Se–D stretches of the selenonium ion, deuterated, with 2 quanta

In the selenonium ion (SMILES [SeH3+]), take 3 Se–D bonds that share their Se atom (with D in place of H), and no other motion. With Δrᵢ a bond's extension and Morse parameters a = 1.62 Å⁻¹, let xᵢ = aᵢΔrᵢ ∈ ℝ, pᵢ = −i∂/∂xᵢ and yᵢ = 1 − exp(−xᵢ). Masses, angles and B3LYP/def2-TZVPP force constants, rounded, give in cm⁻¹

H = 22.5(p₁² + p₂² + p₃²) − 0.05(p₁p₂ + p₁p₃ + p₂p₃) + 31600(y₁² + y₂² + y₃²) − 50(y₁y₂ + y₁y₃ + y₂y₃).

With eigenvalues E₀ ≤ E₁ ≤ … counted by multiplicity, enclose the cluster E₄ to E₉, in which the bonds share 2 quanta. All claims are about this model, not about experiment.

Bounds, including derived ones and the highest Ritz value, are rounded outwards (lower ones down, upper ones up), and the fraction paid for each cross term is rounded up. Percentages come from the printed numbers.

Uncoupled, the Morse levels are 1686.416(v + ½) − 22.5(v + ½)². In products of those states the cluster's diagonal energies are 5750.5 for |200⟩, |020⟩, |002⟩; 5795.4 for |110⟩, |101⟩, |011⟩. Moving one quantum gives elements such as ⟨200|H|110⟩ = −2.1 and ⟨110|H|101⟩ = −1.5; for harmonic bonds 1 and 2 with a single quantum it would be −0.025·37.48 − 25/37.48 = −1.6, where 37.48 is √(31600/22.5). The eigenvalues of this block are the usual local-mode estimate, and are not bounds.

To count levels, pay for each cross term out of its two squares (2|ab| ≤ a² + b²). That leaves 0.996 of the pᵢ² terms and 0.998 of the yᵢ² terms, so H is at least a sum of Morse oscillators with levels 1681.356(v + ½) − 22.41(v + ½)². It gives E₄ ≥ 5733.4, which is 16.6 too low. But it has just 10 states with at most 2 quanta, and the lowest of the others, |003⟩, proves E₁₀ ≥ 7280.3.

That is 1483 above the highest Ritz value in those 10 products, 5797.09, so Temple's inequality, with that Ritz vector's variance, gives E₉ ≥ 5797.08. For the other levels it would divide by spacings inside the cluster. Lehmann's method needs only the outer gap: if (H − λ)(H − 7280.3) is negative on a j-dimensional space, then E_(10−j) > λ. The table gives the distance between Lehmann's and Ritz's bounds before rounding (but with their floating-point margins), for three levels and for the widest in the cluster, which is also given relative to the cluster's spread of 47.1.

quanta in the basis | functions | E₀ | E₄ | E₉ | widest | widest/spread | time
≤ 2 | 10 | 2.4×10⁻⁶ | 0.00034 | 0.00083 | 0.0016 | 0.0034% | 40 ms
≤ 4 | 35 | 4.1×10⁻⁸ | 3.0×10⁻⁵ | 2.0×10⁻⁵ | 4.0×10⁻⁵ | 8.5×10⁻⁵% | 60 ms
≤ 6 | 84 | 5.2×10⁻⁸ | 2.1×10⁻⁷ | 1.4×10⁻⁷ | 2.3×10⁻⁷ | 4.9×10⁻⁷% | 100 ms
≤ 8 | 165 | 7.3×10⁻⁸ | 3.4×10⁻⁸ | 3.4×10⁻⁸ | 3.4×10⁻⁸ | 7.2×10⁻⁸% | 400 ms

The best enclosures are 2512.72267 ≤ E₀ ≤ 2512.72268 and the following. The last column is the Ritz state's weight on products with all quanta in one bond, uncertified.

level | enclosure | block's eigenvalue | which is | weight
E₄ | [5749.97299, 5749.97300] | 5749.973135 | too high | 0.99
E₅, E₆ | [5750.42691, 5750.42692] | 5750.427597 | too high | 1.00
E₇ | [5792.79713, 5792.79714] | 5792.798023 | too high | 0.01
E₈, E₉ | [5797.08545, 5797.08546] | 5797.086058 | too high | 0.002

The same calculation encloses the lower clusters. The lowest 3 levels of a cluster span [4.6195, 4.6196] with 1 quantum and [0.45391, 0.45393] with 2. So for these Se–D bonds the span provably shrinks from 1 to 2 quanta.

Gaps and ratios use the printed bounds unless stated. Intermediate decimals and uncertified values are each rounded from full precision.